Sharing the kinetic energy among the terms of the potential −0.25/√r + 10r + r²

In the continuum in three dimensions, H = −∇² + V(r) (ħ = 1, mass ½), with V(r) = −0.25/√r + 10r + r². Bound the lowest level E for ℓ = 0, ℓ = 1 and ℓ = 3 by splitting H into three one-term problems. Errors, in brackets, are relative to the kinetic energy.

Bounds are rounded outwards (lower ones down, upper ones up), and the scaled levels ε are rounded down. Errors come from the printed numbers.

Give each term a share x of T = −∇². The lowest level of a sum is at least the sum of the lowest levels, which by scaling are 0.25^(4/3) ε/x^(1/3) for −0.25/√r, 10^(2/3) x^(1/3) ε for 10r and √x ε for r². Each ε is the level for coefficients of unit size. It depends on λ, where the centrifugal term is (λ² − ¼)/r². For r², ε = 2 + 2λ. Validated node counts bound ε from below in the other cases. The best shares make ⟨T⟩ equal in the pieces' own ground states. Next, λ²/r² can have its own shares y, so that a piece's kinetic part is proportional to x(−d²/dr² − 1/(4r²)) + yλ²/r², and its own λ is λ√(y/x). The best y make the pieces agree on ⟨1/r²⟩ too. Moments are uncertified, as is a piece's slack, which is its energy in the true state minus its lowest level. Errors are measured from the middle of the true level's interval.

For ℓ = 0, λ = 0.5, and the true level has 11.117274 < E < 11.117275, ⟨T⟩ ≈ 4.06 and ⟨1/r²⟩ ≈ 5.82. With ε = −0.438042, 2.3381 and 3, equal shares give −0.099 + 7.525 + 1.732, or E ≥ 9.15 (48%), and ⟨T⟩ ≈ 0.0995, 7.52 and 2.60. Shares 0.0207, 0.8423 and 0.137 give −0.25125 + 10.24909 + 1.11041, or E ≥ 11.1082 (0.22%), with ⟨T⟩ ≈ 4.05, 4.06 and 4.05, and ⟨1/r²⟩ ≈ 7.17, 5.85 and 5.40. With both kinds of share:
term | x | y | own λ | ε | level | ⟨1/r²⟩ | share of slack
−0.25/√r | 0.015 | 0.0304 | 0.71181 | −0.390517 | −0.24938 | 5.82 | 35%
10r | 0.835 | 0.8516 | 0.50495 | 2.34366 | 10.24370 | 5.82 | 8%
r² | 0.15 | 0.118 | 0.44347 | 2.88694 | 1.11811 | 5.82 | 57%
This sums to E ≥ 11.1124 (0.12%), so y removes 46% of the error. The radial function exp(−½(r/b)²) has ⟨H⟩ ≈ 1.5/b² − 0.255691/√b + 11.28379b + 1.5b². At b = 0.608 that is 4.0577 − 0.3279 + 6.8605 + 0.5545, so E ≤ 11.145 (0.68%). The radial function exp(−½(r/b)^1.8) has ⟨H⟩ ≈ 1.2412153/b² − 0.2458959/√b + 12.355282b + 1.82293b². At b = 0.553 that is 4.058793 − 0.330665 + 6.832471 + 0.557468, so E ≤ 11.11807 (0.020%).

For ℓ = 1, λ = 1.5, and the true level has 16.463790 < E < 16.463791, ⟨T⟩ ≈ 5.97 and ⟨1/r²⟩ ≈ 1.66. With ε = −0.286611, 3.36125 and 5, equal shares give −0.0651 + 10.8175 + 2.8868, or E ≥ 13.63 (47%), and ⟨T⟩ ≈ 0.0651, 10.8 and 4.33. Shares 0.0113, 0.8137 and 0.175 give −0.20115 + 14.56539 + 2.09165, or E ≥ 16.4558 (0.13%), with ⟨T⟩ ≈ 5.93, 5.97 and 5.98, and ⟨1/r²⟩ ≈ 1.87, 1.67 and 1.59. With both kinds of share:
term | x | y | own λ | ε | level | ⟨1/r²⟩
−0.25/√r | 0.0066 | 0.0139 | 2.1768 | −0.238266 | −0.200048 | 1.66
10r | 0.7934 | 0.8251 | 1.5297 | 3.38916 | 14.563177 | 1.66
r² | 0.2 | 0.161 | 1.3458 | 4.69165 | 2.098170 | 1.66
This sums to E ≥ 16.4612 (0.043%), so y removes 68% of the error. The radial function r exp(−½(r/b)^1.8) has ⟨H⟩ ≈ 1.974843/b² − 0.201949/√b + 16.881922b + 3.176663b². At b = 0.575 that is 5.973060 − 0.266322 + 9.707105 + 1.050284, so E ≤ 16.46413 (0.0057%).

For ℓ = 3, λ = 3.5, and the true level has 25.5967528 < E < 25.5967529, ⟨T⟩ ≈ 9.36 and ⟨1/r²⟩ ≈ 0.608. With ε = −0.184006, 5.05092 and 9, equal shares give −0.042 + 16.255 + 5.196, or E ≥ 21.40 (45%), and ⟨T⟩ ≈ 0.0418, 16.3 and 7.79. Shares 0.00576, 0.76324 and 0.231 give −0.16166 + 21.42517 + 4.32562, or E ≥ 25.5891 (0.082%), with ⟨T⟩ ≈ 9.36, 9.36 and 9.36, and ⟨1/r²⟩ ≈ 0.649, 0.611 and 0.594. With both kinds of share:
term | x | y | own λ | ε | level | ⟨1/r²⟩
−0.25/√r | 0.003 | 0.00643 | 5.1240 | −0.147414 | −0.16097 | 0.608
10r | 0.727 | 0.77257 | 3.6080 | 5.13378 | 21.42638 | 0.608
r² | 0.27 | 0.221 | 3.1665 | 8.33304 | 4.32997 | 0.608
This sums to E ≥ 25.5953 (0.016%), so y removes 81% of the error. The radial function r³ exp(−½(r/b)^1.8) has ⟨H⟩ ≈ 3.35440733/b² − 0.1659711/√b + 23.8588903b + 6.0503638b². At b = 0.599 that is 9.3489353 − 0.2144465 + 14.2914753 + 2.1708766, so E ≤ 25.596841 (0.00094%).